Spin-3/2 Ising model on the cubic lattice of linked octahedra, with J₁, J₂ and D

The infinite cubic lattice of linked octahedra consists of the integer points (x, y, z) with exactly two coordinates divisible by 3, with metric R² = x² + y² + z². Each site has a doubled spin S = ±1 or ±3, and H = Σ J SᵢSⱼ + Σ D Sᵢ², counting each pair once, with couplings labelled by symmetry class.

class | R² | example | pairs per site
1 | 1 | (1,0,0) to (2,0,0) | 1/2
2 | 2 | (1,0,0) to (0,1,0) | 2

Bound the ground-state energy per site, E₀, for (J₁, J₂, D) = (5, 2, 3), (−3, 2, 2) and (3, 1, 1).

With spatial averages Q = ⟨S²⟩ and C = ⟨SᵢSⱼ⟩, the energy per site is E = (1/2)J₁C₁ + 2J₂C₂ + DQ. An inequality that holds in every state of a small cluster can be averaged over all the cluster's symmetry images. That makes it a linear constraint on these moments in any configuration, periodic or not. Below, a, b, c, … are the values on a cluster's sites, in order, and brackets give the classes of their pairs. Each step adds a constraint that the last optimum violates, and minimizes E again. The steps were picked from a wider search, with the final certificate known.

For (5, 2, 3), E = 3Q + (5/2)C₁ + 4C₂. Term by term, E ≥ −111/2 at the moments (Q, C₁, C₂) = (1, −9, −9).
On the pair a (1,0,0), b (0,1,0) [in class 2], ⟨(a+b)²⟩ = 2Q + 2C₂, so L₁ = Q + C₂ ≥ 0. It was −8 at the last optimum; now linear programming gives E ≥ −63/2 at (9, −9, −9).
On the equilateral triangle a (1,0,0), b (0,1,0), c (0,0,1) [all pairs in class 2], ⟨(a+b+c)²⟩ = 3Q + 6C₂ ≥ 1, as the sum is odd, so L₂ = −1 + 3Q + 6C₂ ≥ 0. It was −28; now E ≥ −125/6 at (1, −9, −1/3).
On (1,0,0), (2,0,0) [in class 1], ⟨(a+b)²⟩ = 2Q + 2C₁, so L₃ = Q + C₁ ≥ 0. It was −8; now E ≥ −77/6 at (9, −9, −13/3).
On the sites of L₂, ab + ac + bc ≥ −9 in all 4³ states, so L₄ = 3 + C₂ ≥ 0. It was −4/3; now E ≥ −53/6 at (19/3, −19/3, −3).
The certificate is E + 53/6 = (1/6)L₂ + (5/2)L₃ + 3L₄, in which no term is negative. From above, a search of periodic cells suggests S = −1 at (0,0,−1), (0,0,2); S = +1 at (0,0,1), (0,0,4); S = −3 at (0,−1,0), (2,0,0), (0,1,0), (1,0,3); otherwise S = +3, with periods (3,3,0), (3,0,3), (0,3,3) (12-site cell). Per cell SᵢSⱼ sums to −38 over 6 and −72 over 24 pairs, which matches the optimum, so E₀ = −53/6.
Relative to the ordering energy (a uniformly random configuration’s energy minus this one’s), 15 + 53/6 = 143/6, the gap went 196%, 95%, 50%, 17%, 0, and dropping one constraint reopens it to 7.0% (L₂), 50% (L₃) or 17% (L₄). For general couplings the multipliers are (2D − J₁)/6 on L₂, J₁/2 on L₃ and J₁ + 2J₂ − 2D on L₄. Varying J₂ alone, the proof holds for J₂ ≥ 1/2.

For (−3, 2, 2), E = 2Q − (3/2)C₁ + 4C₂. With L₁ to L₄, E ≥ −77/6 at (1, 9, −1/3).
On the sites of L₃, ⟨(a−b)²⟩ = 2Q − 2C₁, so L₅ = Q − C₁ ≥ 0. It was −8; now E ≥ −53/6 at (19/3, 19/3, −3).
The certificate is E + 53/6 = (1/6)L₂ + 3L₄ + (3/2)L₅. Take S = −3 at (0,1,0), (0,2,0); S = +3 at (1,0,0), (2,0,0); otherwise S = −1, with periods (3,0,0), (0,3,0), (0,0,3) (6-site cell). Per cell SᵢSⱼ sums to 19 over 3 and −36 over 12 pairs, which matches the optimum, so E₀ = −53/6.
Relative to the ordering energy, 10 + 53/6 = 113/6, the gap went 21%, 0, and dropping one constraint reopens it to 8.8% (L₂), 21% (L₄) or 21% (L₅). As Q = 19/3 + (1/3)L₂ − 2L₄, any configuration within ε of E₀ has 19/3 − (2/3)ε ≤ Q ≤ 19/3 + 2ε.

For (3, 1, 1), E = Q + (3/2)C₁ + 2C₂. With L₁ to L₅, E ≥ −21/2 at (9, −9, −3).
The certificate is E + 21/2 = L₃ + 2L₄ + (1/2)(9 + C₁). Take S = −3 at (0,−1,0), (2,0,0), (0,1,0), (0,0,1), (1,0,3), (0,0,4); otherwise S = +3, with periods (3,3,0), (3,0,3), (0,3,3) (12-site cell). Per cell SᵢSⱼ sums to −54 over 6 and −72 over 24 pairs, which matches the optimum, so E₀ = −21/2.
Relative to the ordering energy, 5 + 21/2 = 31/2, dropping one constraint reopens the gap to 17% (L₃) or 17% (L₄). For general couplings the multipliers are D on L₃, 2J₂ on L₄ and (J₁ − 2D)/2 on (9 + C₁). Varying J₂ alone, the proof holds for J₂ ≥ 0. Below 0 the structure is beaten by S = −3 where x + y + z ≡ 0 mod 2; otherwise S = +3 (12-site cell), with moments (9, −9, 9).

The searches whose results were kept took 0.2 s.